Boundary terms in a cluster bound for the extended Hubbard model on the three-leg ladder at n = 2/9

Spin-½ electrons move on an infinite one-dimensional lattice with sites A, B and C in each cell. Each cell's bonds, with the far end's cell offset in brackets, are of three types:
  α (legs): A–A(1), C–C(1), with t = 1, V = 0.5
  β (legs): B–B(1), with t = 1, V = 0.5
  γ (rungs): A–B, B–C, with t = 0.5, V = 0.25
Coordination numbers are 3 for A and C, and 4 for B.

  H = Σ_bonds [−t T_ij + V n_i n_j] + Σ_sites U d_i,

with T_ij = Σ_σ (c†_iσ c_jσ + h.c.), n_i = n_i↑ + n_i↓ and d_i = n_i↑ n_i↓. Here U = 8. There are n = 2/9 electrons per site, or 2/3 per cell, and e is the ground-state energy per site.

Take the cluster A0 B0 A1 B1 A2, with sites numbered 1 to 5 in that order. Sites are named by position, so B1 is site B of cell 1. Which equalities between the means of equivalent operators raise its lower bound on e most, starting from equal weights?

Bounds are rounded outwards (lower ones down, upper ones up). Gaps and percentages come from the printed numbers.

Averaging a ground state over the lattice's symmetries keeps its energy and gives equivalent terms equal means. The equivalent sites are A ~ C. So if a cluster operator h has the same total coefficient, for each type of term, as one cell of H − μ Σ n_i, then 3e − (2/3)μ = ⟨h⟩, which is at least the lowest level λ of h over all sectors of particle number and Sᶻ. Each bound has its own best μ, and a cluster's means refer to a mixture of the lowest states of h with the right density. The cluster has the bonds α 13 35, β 24, γ 12 34. Equal weights give
  h = −(T_13 + T_24 + T_35) − 0.5(T_12 + T_34) + (16/3)(d_1 + d_3 + d_5) + 4(d_2 + d_4) + 0.5(n_1 n_3 + n_2 n_4 + n_3 n_5) + 0.25(n_1 n_2 + n_3 n_4) − μ[(2/3)(n_1 + n_3 + n_5) + 0.5(n_2 + n_4)],
and e ≥ −0.6024 at μ ≈ −1.84. The largest sector has 100 states. Some of the means that should agree are (uncertified)
  T_13 0.488, T_35 0.359;
  T_12 0.423, T_34 0.541;
  n_1 0.197, n_3 0.310, n_5 0.106;
  n_2 0.251, n_4 0.266.

Upper bounds come from trial states. Uncorrelated sites, filled at random so as to minimize just the on-site terms, have energy 8/243. A Hartree–Fock state (local spins up to 0.12, a net spin of 0.11 per site) gives e ≤ −0.4410. Matrix-product states of bond dimension 16, 40 and 100 give e ≤ −0.4625, −0.4738 and −0.4767. A gap is the distance from a lower bound to −0.4767, relative to the energy 8/243 + 0.4767 ≈ 0.5096 gained over the uncorrelated sites.

If operators F and G are equivalent in the lattice, a multiple of F − G may be added to h, and the best one forces ⟨F⟩ = ⟨G⟩. We write R_kij = c†_k↑ c†_k↓ (c_i↓ c_j↑ + c_j↓ c_i↑) + h.c. For the five types of operator whose means disagree most, among simple ones on up to three orbitals, imposing just the most violated relation gives
  T_23 − T_45, with mean 0.205: e ≥ −0.5919;
  n_3 − n_5, with mean 0.204: e ≥ −0.5790;
  T_13 − T_35, with mean 0.129: e ≥ −0.5984;
  T_34 − T_12, with mean 0.118: e ≥ −0.5998;
  n_3 T_24 − n_1 T_24, with mean 0.023: e ≥ −0.6010.
Each step below makes such trials and keeps the best, reoptimizing all coefficients. An arrow is a translation, and ~ another symmetry.
step | F | G | their sites | ⟨F⟩, ⟨G⟩ before | both after | lower bound | its rise as a share of the starting gap
1 | n_3 | n_5 | A1 → A2 | 0.310, 0.106 | 0.211 | −0.5790 | 19%
2 | n_3 | n_1 | A1 → A0 | 0.211, 0.168 | 0.194 | −0.5779 | 0.9%
3 | T_14 | T_45 | A0 B1 ~ B1 A2 | 0.445, 0.412 | 0.435 | −0.5766 | 1.0%
4 | R_314 | R_123 | A1 A0 B1 ~ A0 B0 A1 | 0.012, 0.007 | 0.009 | −0.5764 | 0.2%
5 | n_1 n_4 | n_4 n_5 | A0 B1 ~ B1 A2 | 0.021, 0.016 | 0.019 | −0.5760 | 0.3%

Steps 3, 4 and 5 bring in operators that h did not contain. Rounded to three decimals, the final certificate, at μ = −1.83, adds to h
  −0.01(n_3 − n_5) + 0.814(n_3 − n_1) + 0.587(T_14 − T_45) + 0.37(R_314 − R_123) + 0.536(n_1 n_4 − n_4 n_5).
With 0, 1, 2, … electrons the lowest levels are about 0.00, −0.508, −0.508, 0.18, 2.00, 5.10, 9.94, 16.45, 23.59, 32.32, 42.98. The proved minimum gives e ≥ [−0.5080 − 1.83 × 2/3]/3 = −0.5760.

Optimizing the weights of H's terms imposes 10 relations and gives −0.5767. Whole families, with S_i the spin at i, P_ij = c†_i↑ c†_i↓ c_j↓ c_j↑ + h.c., X_ij = Σ_σ (c†_iσ c_jσ + h.c.) n_i,−σ, Y_ij = Σ_σ (c†_iσ c_jσ + h.c.)(n_i,−σ − n_j,−σ)² and S_ij = ½ c†_i σ c_j + h.c. (σ being the Pauli matrices), add to that:
family | more relations | lower bound | share of that gap closed
+ T_ij | 2 | −0.5764 | 0.3%
+ the families on up to two orbitals together | 42 | −0.5756 | 1.1%
+ the families on up to three orbitals together | 111 | −0.5756 | 1.1%
The single family's largest mismatch at the optimized weights is T_14 0.439 against T_45 0.431.
The families n_i n_j, S_i·S_j, X_ij, Y_ij, n_k T_ij, S_k·S_ij, R_kij, P_ij, n_i d_j, d_i d_j, d_k T_ij, n_k n_i n_j, n_k S_i·S_j and d_k S_i·S_j, with 109 relations in all, gain next to nothing alone and have no row. The last row took 0.2 s from a warm start, and the five chosen relations reach 99% of its gain over their starting point.

The gap 0.0989 of the best bound splits among the terms of H by the difference of their uncertified means:
term | coefficient per site | mean in the bound | in the best trial state | part of the gap
d_i on A and C | 16/3 | 0.0006 | 0.0009 | 0.002
d_i on B | 8/3 | 0.0011 | 0.0018 | 0.002
T_ij on α bonds | −2/3 | 0.3914 | 0.3823 | 0.006
n_i n_j on α bonds | 1/3 | 0.0051 | 0.0155 | 0.003
T_ij on β bonds | −1/3 | 0.5389 | 0.3959 | 0.048
n_i n_j on β bonds | 1/6 | 0.0071 | 0.0251 | 0.003
T_ij on γ bonds | −1/3 | 0.4386 | 0.3432 | 0.032
n_i n_j on γ bonds | 1/6 | 0.0153 | 0.0320 | 0.003

Result: −0.5756 ≤ e ≤ −0.4767, a gap of 19%. The lower bound comes from adding the families on up to two orbitals together, by a separate certificate that is not shown. The best mean-field energy found, −0.4410, is too high by 0.0357 to 0.1346.